Electrons at fillings 2/11, 1/3 and 4/9 of graphene's N = 3 Landau level, near a stronger dielectric

Spin-polarized electrons on the infinite plane are confined to graphene's N = 3 Landau level, with ν particles per flux quantum. Lengths are in magnetic lengths ℓ, and energies in e²/ℓ. A half-space with 3 times the host's permittivity begins at distance 1.5, which gives each unit charge an image −0.5. The pair potential is v(r) = 1/r − 0.5/√(r² + 9), with transform v̂(k) = 2π(1 − 0.5 exp(−3k))/k. The level's form factor is F = 1 − (5/4)x + (1/4)x² − (1/96)x³, with x = k². We bound ε, the least interaction energy per particle less the uniform mean field, in this projected model.

Bounds are rounded outwards: lower ones and their terms down, and upper ones (the trial states' energies) up. Gaps and percentages come from the printed numbers.

The guiding centres Rⱼ have a structure factor s = ⟨|Σⱼ exp(ik·Rⱼ)|²⟩/N ≥ 0, averaged over angles and without the mean density's peak. Write x = k² and [f] = ∫s f exp(−x/2) dx. A particle has on average aₘ = 2ν − 2(−1)ᵐ + [Lₘ] ≥ 0 partners of relative angular momentum m, with Laguerre's Lₘ(x). The statistics make aₘ = 0 for even m. With U = (1 − (5/4)x + (1/4)x² − (1/96)x³)² v̂/(4π), ε = ε₀ + [U]/2, where ε₀ = −½∫U exp(−x/2) dx = −0.25646, rounded down. Since s ≥ 0, any W ≤ U has [W] ≤ [U]. A certificate is a W whose moment the constraints bound from below. Interval arithmetic proves each inequality for all x > 0.

Those are the pair constraints. For three-fermion operators O, ⟨O†O + OO†⟩ ≥ 0 gives matrix conditions on the same unknowns. T2 is for a pair with odd m and a hole with angular momentum j about it, up to some m + j. Its diagonal is aₘ/4 + [ψ] ≥ 1, where ψ = 2(i!/(i + l)!) xˡ Lᵢ⁽ˡ⁾(x)² exp(−x/2), i = min(m, j) and l = |m − j|. T1 is for three particles, up to some total angular momentum, and starts with 3a₁ + a₃ ≥ 16 − 16/(3ν).

ν = 2/11.
W = 0.0732L₀ + 0.0275L₂ + 0.0201L₃ + 0.0391L₄ + 0.0371L₅ + 0.0201L₆ + 0.0046L₇ = 0.2217 − 0.61x + 1.0915x²/2 − 1.1105x³/6 + 0.6871x⁴/24 − 0.2543x⁵/120 + 0.0523x⁶/720 − 0.0046x⁷/5040 ≤ U

x | 0.5 | 1.1 | 2 | 4.3 | 7 | 10 | 15
U | 0.1265 | 0.0035 | 0.1194 | 0.0812 | 0.1624 | 1.503 | 1.443
W | 0.0317 | 0.0033 | 0.0988 | 0.0810 | 0.1259 | 1.500 | 0.7778

So [W] = 0.1962 − 0.4434ν + 0.0201a₃ + 0.0371a₅ + 0.0046a₇, and ε ≥ −0.25646 + 0.05779 = −0.19867.

ν = 1/3. Use T2 for m = 3 and j = 2, with ψ = (2/3)x(3 − 3x + (1/2)x²)² exp(−x/2). The optimum with pair constraints alone violates it, with a₃/4 + [ψ] = 0.846.
W = 0.05192L₀ + 0.01766L₂ + 0.0181175L₃ + 0.03038L₄ + 0.02496L₅ + 0.01225L₆ + 0.00124L₇ + 0.02603ψ = 0.1565275 − 0.4181725x + 0.7136825x²/2 − 0.6776375x³/6 + 0.38233x⁴/24 − 0.1245x⁵/120 + 0.02093x⁶/720 − 0.00124x⁷/5040 + 0.02603ψ ≤ U

x | 0.5 | 1 | 2 | 5 | 8.8 | 15
U | 0.1265 | 0.0001 | 0.1194 | 0.0204 | 0.8618 | 1.443
W | 0.0413 | −0.0002 | 0.0803 | 0.0203 | 0.8615 | 1.426

So [W] = 0.161815 − 0.313055ν + 0.01161a₃ + 0.02496a₅ + 0.00124a₇ + 0.02603(a₃/4 + [ψ] − 1), and ε ≥ −0.25646 + 0.02873 = −0.22773.

ν = 4/9. Use T2 for m = 1 and j = 1, with ψ = 2(1 − x)² exp(−x/2). The optimum with pair constraints alone violates it, with a₁/4 + [ψ] = 0.828.
W = 0.03575L₀ + 0.0091725L₁ + 0.01534L₂ + 0.02158L₄ + 0.02413L₅ + 0.01302L₆ + 0.00155L₇ + 0.03669ψ = 0.1205425 − 0.3357925x + 0.61397x²/2 − 0.64227x³/6 + 0.39178x⁴/24 − 0.1348x⁵/120 + 0.02387x⁶/720 − 0.00155x⁷/5040 + 0.03669ψ ≤ U

x | 0.5 | 1 | 2 | 4 | 5.4 | 7 | 13
U | 0.1265 | 0.0001 | 0.1194 | 0.1110 | 0.0022 | 0.1624 | 2.348
W | 0.0313 | −0.0001 | 0.0749 | 0.0871 | 0.0021 | 0.1372 | 2.347

So [W] = 0.138365 − 0.241085ν + 0.02413a₅ + 0.00155a₇ + 0.03669(a₁/4 + [ψ] − 1), and ε ≥ −0.25646 + 0.01560 = −0.24086.

Upper bounds come from Hartree–Fock states. Uniform occupation gives νε₀, and each density wave adds its direct energy less its exchange. One crystal that converged poorly is left out.

State | ν = 2/11 | ν = 1/3 | ν = 4/9
uniform occupation | −0.0466 | −0.0854 | −0.1139
stripes | −0.1557 (period 6.5) | −0.1899 (period 6.6) | −0.2051 (period 6.7)
triangular Wigner crystal | −0.1692 | −0.1568 | −0.1766
triangular crystal of 2-particle bubbles | −0.1677 | −0.1903 | −0.1870
triangular crystal of 3-particle bubbles | −0.1232 | −0.1981 | −0.2039
triangular crystal of 4-particle bubbles | – | −0.1805 | −0.2034
triangular crystal of 5-particle bubbles | – | −0.1539 | −0.1946

Optimized lower bounds follow, first from the pair constraints up to a given m, and last with one group of them left out.

Constraints | ν = 2/11 | ν = 1/3 | ν = 4/9 | Time
s ≥ 0 alone | −0.2565 | −0.2565 | −0.2565 | –
m ≤ 1 | −0.2565 | −0.2565 | −0.2565 | 0.2 s
m ≤ 3 | −0.2565 | −0.2565 | −0.2565 | 0.1 s
m ≤ 5 | −0.2367 | −0.2470 | −0.2523 | 0.06 s
m ≤ 7 | −0.1984 | −0.2294 | −0.2429 | 0.07 s
m ≤ 11 | −0.1954 | −0.2294 | −0.2414 | 0.1 s
m ≤ 15 | −0.1953 | −0.2293 | −0.2413 | 0.3 s
m ≤ 19 | −0.1951 | −0.2292 | −0.2413 | 0.3 s
pairs and T1 to 15 | −0.1951 | −0.2292 | −0.2295 | 0.2 s
pairs and T2 to 4 | −0.1951 | −0.2264 | −0.2398 | 0.2 s
pairs and T2 to 10 | −0.1946 | −0.2199 | −0.2296 | 0.4 s
pairs and T1 to 15 and T2 to 16 | −0.1939 | −0.2194 | −0.2261 | 1.3 s
m ≤ 19 without the statistics' zeros | −0.1951 | −0.2293 | −0.2425 | –
m ≤ 19 without aₘ ≥ 0 | −0.2548 | −0.2551 | −0.2553 | –

With gaps relative to the best trial state's gain over uniform occupation:
At ν = 2/11, −0.1939 ≤ ε ≤ −0.1692 (20%); T1 and T2 close 4.6% of the gap that pairs leave.
At ν = 1/3, −0.2194 ≤ ε ≤ −0.1981 (19%); T1 and T2 close 32% of the gap that pairs leave.
At ν = 4/9, −0.2261 ≤ ε ≤ −0.2051 (23%); T1 and T2 close 42% of the gap that pairs leave.

The first amplitudes at the relaxations' optima are uncertified, and 0 means under 0.0005.

m | 1 | 3 | 5 | 7
pseudopotential Vₘ | 0.242 | 0.213 | 0.195 | 0.134
ν = 2/11: aₘ with pair constraints | 0.22 | 0 | 0 | 0
with T1 and T2 | 0.21 | 0 | 0 | 0
in the best trial state | 0.01 | 0.09 | 0.45 | 1.09
ν = 1/3: aₘ with pair constraints | 1.61 | 0 | 0 | 0
with T1 and T2 | 1.37 | 0.33 | 0 | 1.67
in the best trial state | 1.51 | 0.60 | 0.45 | 0.94
ν = 4/9: aₘ with pair constraints | 2.12 | 0.60 | 0 | 2.54
with T1 and T2 | 1.76 | 1.04 | 0.51 | 2.47
in the best trial state | 1.87 | 1.08 | 1.17 | 1.52